Limits on short-range order in an alloy on the square bilayer

The infinite square bilayer consists of the integer points (x, y, z) with z = 0 or 1, with metric R² = x² + y² + z². A fraction θ of the sites hold solute atoms (n = 1), and the rest host atoms (n = 0). Each symmetry class of pairs has a mean P = ⟨nᵢnⱼ⟩ and a Warren–Cowley parameter α = (P − θ²)/(θ − θ²).

class | R² | example | pairs per site
1 | 1 | (0,0,0) to (1,0,0), Δz = 0 | 2
1′ | 1 | (0,0,0) to (0,0,1), Δz = ±1 | 1/2
2 | 2 | (0,0,0) to (1,0,1), Δz = ±1 | 2
3 | 3 | (0,0,0) to (1,1,1) | 2

Bound α₃ from both sides, over all arrangements with (θ, α₁, α₁′, α₂) = (1/5, −0.25, −0.15, 0.7), (1/2, 0.8, 0.05, −0.15), (1/2, −0.7, 0.3, −0.6), (1/5, 0, 0.1, −0.25) or (1/2, −0.15, 0.3, −0.7).

An inequality that holds in every state of a small cluster can be averaged over all the cluster's symmetry images. That makes it a linear constraint on the moments (θ, P₁, P₁′, P₂, P₃) in any configuration, periodic or not. Below, a, b, c, … are the values on a cluster's sites, in order, and brackets give the classes of their pairs. Coexisting domains of periodic structures attain any weighted mean of their moments.

For (1/5, −0.25, −0.15, 0.7), P = (1 + 4α)/25.
Trivially P₁ ≥ 0, so α₁ ≥ −1/4. Let I be the pure host, with moments (0, 0, 0, 0, 0). Let II be solute atoms only at (0,0,1), with periods (1,1,0), (1,−1,0) (4-site cell), with moments (1/4, 0, 0, 0, 0). The mixture (1/5) I + (4/5) II attains it.
On the pair a (0,0,0), b (1,0,0) [in class 1], L₁ = ⟨b(1−a)⟩ = θ − P₁ ≥ 0.
P₁ = θ − L₁ ≤ 1/5, so α₁ ≤ 1. Let III be the pure solute, with moments (1, 1, 1, 1, 1). The mixture (4/5) I + (1/5) III attains it.

Now fix α₁ = −0.25, so that P₁ = 0.
Trivially P₁′ ≥ 0, so α₁′ ≥ −1/4. The mixture (1/5) I + (4/5) II attains it.
On (0,0,0), (0,0,1) [in class 1′], L₂ = ⟨b(1−a)⟩ = θ − P₁′ ≥ 0.
P₁′ = θ − L₂ ≤ 1/5, so α₁′ ≤ 1. Let IV be solute atoms only where x + y ≡ 0 mod 2 (4-site cell), with moments (1/2, 0, 1/2, 0, 1/2). The mixture (3/5) I + (2/5) IV attains it.

Now fix α₁′ = −0.15, so that P₁ = 0 and P₁′ = 2/125.
Trivially P₂ ≥ 0, so α₂ ≥ −1/4. Let V be solute atoms only at (0,0,0), (0,0,1), with periods (2,0,0), (0,2,0) (8-site cell), with moments (1/4, 0, 1/4, 0, 0). The mixture (1/5) I + (92/125) II + (8/125) V attains it.
On the right triangle a (0,0,0), b (1,0,0), c (0,0,1) [ab in class 1; ac in 1′; bc in 2], the integer N = a+b−c has ⟨N⟩ = θ and ⟨N²⟩ = 3θ + 2P₁ − 2P₁′ − 2P₂, so N(N−1) ≥ 0 gives L₃ = θ + P₁ − P₁′ − P₂ ≥ 0.
P₂ = θ + P₁ − P₁′ − L₃ ≤ 23/125, so α₂ ≤ 9/10. Let VI be solute atoms only where x + y + z ≡ 0 mod 2 (4-site cell), with moments (1/2, 0, 0, 1/2, 0). The mixture (3/5) I + (46/125) VI + (4/125) IV attains it.

Now fix α₂ = 0.7, so that P₁ = 0, P₁′ = 2/125 and P₂ = 19/125.
Trivially P₃ ≥ 0, so α₃ ≥ −1/4. The mixture (63/125) I + (16/125) II + (8/125) V + (38/125) VI attains it.
On (0,0,0), (0,1,0), (1,0,1) [ab in 1; ac in 2; bc in 3], (a+b−c)(a+b−c−1) ≥ 0 gives L₄ = θ + P₁ − P₂ − P₃ ≥ 0.
P₃ = θ + P₁ − P₂ − L₄ ≤ 6/125, so α₃ ≤ 1/20. Let VII be solute atoms only at (0,0,0), (1,1,1), with periods (2,0,0), (0,2,0) (8-site cell), with moments (1/4, 0, 0, 0, 1/4). The mixture (67/125) I + (16/125) VII + (38/125) VI + (4/125) IV attains it. These bounds on α₃ span 24% of a lone pair's range, −1/4 to 1.

For (1/2, 0.8, 0.05, −0.15), P = (1 + α)/4, so P₁ = 9/20, P₁′ = 21/80 and P₂ = 17/80.
On the sites of L₄, (b+c−a)(b+c−a−1) ≥ 0 gives L₅ = θ − P₁ − P₂ + P₃ ≥ 0.
P₃ = P₁ + P₂ + L₅ − θ ≥ 13/80, so α₃ ≥ −7/20. Let VIII be solute atoms only where y ≡ 0 mod 2 (4-site cell), with moments (1/2, 1/4, 1/2, 1/4, 0). Let IX be solute atoms only where z ≡ 0 mod 2 (2-site cell), with moments (1/2, 1/2, 0, 0, 0). The mixture (13/80) I + (1/5) VIII + (19/40) IX + (13/80) III attains it.
On the sites of L₄, (a−b+c)(a−b+c−1) ≥ 0 gives L₆ = θ − P₁ + P₂ − P₃ ≥ 0.
P₃ = θ − P₁ + P₂ − L₆ ≤ 21/80, so α₃ ≤ 1/20. The mixture (17/80) I + (1/10) IV + (19/40) IX + (17/80) III attains it. These bounds on α₃ span 20% of a lone pair's range, −1 to 1.

For (1/2, −0.7, 0.3, −0.6), P = (1 + α)/4, so P₁ = 3/40, P₁′ = 13/40 and P₂ = 1/10.
On the sites of L₄, (a+b+c−1)(a+b+c−2) ≥ 0 gives L₇ = 1 − 3θ + P₁ + P₂ + P₃ ≥ 0.
P₃ = 3θ + L₇ − 1 − P₁ − P₂ ≥ 13/40, so α₃ ≥ 3/10. The mixture (1/5) VI + (13/20) IV + (3/20) IX attains it.
P₃ = θ + P₁ − P₂ − L₄ ≤ 19/40, so α₃ ≤ 9/10. Let X be solute atoms only where y + z ≡ 0 mod 2 (4-site cell), with moments (1/2, 1/4, 0, 1/4, 1/2). The mixture (1/20) VI + (13/20) IV + (3/10) X attains it. These bounds on α₃ span 30% of a lone pair's range, −1 to 1. They rule out α₃ = 0.

For (1/5, 0, 0.1, −0.25), P = (1 + 4α)/25, so P₁ = 1/25, P₁′ = 7/125 and P₂ = 0.
Trivially P₃ ≥ 0, so α₃ ≥ −1/4. The mixture (7/25) I + (52/125) II + (28/125) V + (2/25) IX attains it.
P₃ = θ − P₁ + P₂ − L₆ ≤ 4/25, so α₃ ≤ 3/4. The mixture (49/125) I + (52/125) VII + (14/125) IV + (2/25) IX attains it. These bounds on α₃ span 80% of a lone pair's range, −1/4 to 1.

For (1/2, −0.15, 0.3, −0.7), P = (1 + α)/4, so P₁ = 17/80, P₁′ = 13/40 and P₂ = 3/40.
P₃ = 3θ + L₇ − 1 − P₁ − P₂ ≥ 17/80, so α₃ ≥ −3/20. The mixture (3/80) VI + (17/40) IV + (9/40) VIII + (5/16) IX attains it.
P₃ = θ − P₁ + P₂ − L₆ ≤ 29/80, so α₃ ≤ 9/20. The mixture (9/160) I + (43/80) IV + (3/40) X + (11/40) IX + (9/160) III attains it. These bounds on α₃ span 30% of a lone pair's range, −1 to 1.

The searches whose results were kept took under 0.01 s, with candidate clusters and inequalities already listed.